Casimir bounds for spins 1/2 and 1 on a centred octahedron

Sites 1, 3, 5, 6 have spin s = 1/2; sites 2, 4, 7 have spin s = 1. H = Σ J Sᵢ·Sⱼ over 18 bonds:
J = 2 on 1–3, 1–5, 2–7, 3–6, 4–7, 5–6
J = 1 on 1–2, 1–4, 1–7, 2–3, 2–5, 2–6, 3–4, 3–7, 4–5, 4–6, 5–7, 6–7
Bound E₀, the lowest of its 432 energies, by splitting H into solvable pieces.

Bounds are rounded outwards (lower ones down, upper ones up). Gaps come from the printed bounds.

If H is a sum of pieces, E₀ is at least the sum of their lowest eigenvalues. S(A) sums the spins on the sites A, so S(A)² = Σ s(s+1) + 2Σ Sᵢ·Sⱼ. Two such spins of sizes a and b, coupled to c (written a ⊗ b → c), have S(A)·S(B) = [c(c+1) − a(a+1) − b(b+1)]/2. Images are under the 16 symmetries generated by (3 5), (2 4) and (1 3)(5 6).

Minimizing each bond, E₀ ≥ −12×(1/2)×(1 + 1) − 4×2×(1/2)×(1/2 + 1) − 2×2×1×(1 + 1) = −26. That would need S₇·S(1…6) = −4×1 − 2×2 = −8, below its minimum −5.

A star is a site with some of its neighbours. A linear program shares the couplings among stars:
  S₁·S(2,3,4,5,7) ≥ −(1/2)×(4 + 1) = −2.5; likewise S₃·S(1,2,4,6,7), S₅·S(1,2,4,6,7) and S₆·S(2,3,4,5,7)
  2 S₇·S(2,4) ≥ −2×1×(2 + 1) = −6
Pairs in several pieces get their full J: 2×1 = 2 on 1–3 (and pairs equivalent by symmetry). So E₀ ≥ −4×2.5 − 6 = −16. No weights do better: ⟨Sᵢ·Sⱼ⟩ = −0.625 on 1–2, 1–4, 2–3, 2–5, 2–6, 3–4, 4–5, 4–6; −0.375 on 1–3, 1–5, 3–6, 5–6; −0.5 on 1–7, 3–7, 5–7, 6–7; −1.5 on 2–7, 4–7 obeys all such inequalities at this energy. But it makes S(1,2,3,7)² = 5.5 + 2×(−2×0.625 − 0.375 − 2×0.5 − 1.5) = −2.75, below its minimum 0.

Adding triangles and tetrahedra:
  0.25 S₁·S(2,3,4,5) ≥ −0.25×(1/2)×(3 + 1) = −0.5; likewise S₃·S(1,2,4,6), S₅·S(1,2,4,6) and S₆·S(2,3,4,5)
  0.25 S₁·S(2,3,5) ≥ −0.25×(1/2)×(2 + 1) = −0.375 [8 images]
  0.125 S(1,2,3,7)² ≥ 0 [8 images]
  S₇·S(2,4) ≥ −1×(2 + 1) = −3
Pairs in several pieces get their full J: 4×0.25 = 1 on 1–2, 1–7; 8×0.25 = 2 on 1–3; 1 + 4×0.25 = 2 on 2–7 (and pairs equivalent by symmetry). Subtract the squares' s(s+1) terms, 2×0.75 + 2×2 = 5.5. So E₀ ≥ −4×0.5 − 8×0.375 − 3 − 5.5 = −13.5. Bicliques such as S(1,6)·S(2,3,4,5,7) gain nothing.

S(A)², S(B)² and S(A)·S(B) commute, so mixed pieces are solvable too, bonded or not:
  S₇·S(1…6) + 0.25 S(1…6)² is least at 1 ⊗ 2 → 1: (−3) + 0.25×6 = −1.5
  0.5 S(2,4)·S(1,3,5,6) + 0.75 S(1,3,5,6)² is least at 2 ⊗ 1 → 1: 0.5×(−3) + 0.75×2 = 0
  S₇·S(2,4) − 0.25 S(2,4)² is least at 1 ⊗ 2 → 1: (−3) − 0.25×6 = −4.5
  −2 S₁·S₆ ≥ −2×(1/2)×(1/2) = −0.5; likewise S₃·S₅
Pairs in several pieces get their full J: 2×0.5 = 1 on 1–2; 1.5 + 0.5 = 2 on 1–3; 1.5 + 0.5 − 2 = 0 on 1–6; 0.5 − 0.5 = 0 on 2–4; 2×1 = 2 on 2–7 (and pairs equivalent by symmetry). Subtract the squares' s(s+1) terms, 4×0.75 = 3. So E₀ ≥ −1.5 − 4.5 − 2×0.5 − 3 = −10.

Any state's mean energy bounds E₀ from above. A collinear state with 2, 3, 4, 5 down frustrates 1–7, 2–3, 2–5, 3–4, 4–5, 6–7 and gives −2×2 − 10×0.5 + 6×0.5 = −6. In a coupled state Sᵢ acts as gᵢS(A) (projection theorem), with g = 1 at first. Joining A to B adds the energy K times the product S(A)·S(B), where K = Σ J gᵢgⱼ over the bonds between them:
  Align S(1,6) to 1: g = 1/2.
  Align S(2,4) to 2: g = 1/2.
  Align S(3,5) to 1: g = 1/2.
  S(1,6) with S(3,5), 1 ⊗ 1 → 0: product (0 − 2 − 2)/2 = −2, K = 4×2×(1/2)×(1/2) = 2, energy −4.
  S(2,4) with S₇, 2 ⊗ 1 → 1: product (2 − 6 − 2)/2 = −3, K = 2×2×(1/2) = 2, energy −6.
So E₀ ≤ −4 − 6 = −10, with S = 1 carried by S(2,4,7).

method | certified E₀ | relative gap to −10.000
18 bonds | ≥ −26.000 | 160%
+ 213 stars | ≥ −16.000 | 60%
+ 28 triangles and tetrahedra | ≥ −13.500 | 35%
+ 156 bicliques | ≥ −13.500 | 35%
5 pieces as above | ≥ −10.000 | 0
SDP, ⟨O†O⟩ ≥ 0 for O linear in the spins (6 moments, <0.1 s) | ≥ −14.501 | 45%
SDP, O quadratic (33 moments, <0.1 s) | ≥ −10.250 | 2.5%
collinear | ≤ −6.000 | 40%
coupled | ≤ −10.000 | 0

The bounds meet: E₀ = −10 exactly, and the coupled state minimizes every piece of the last split at once.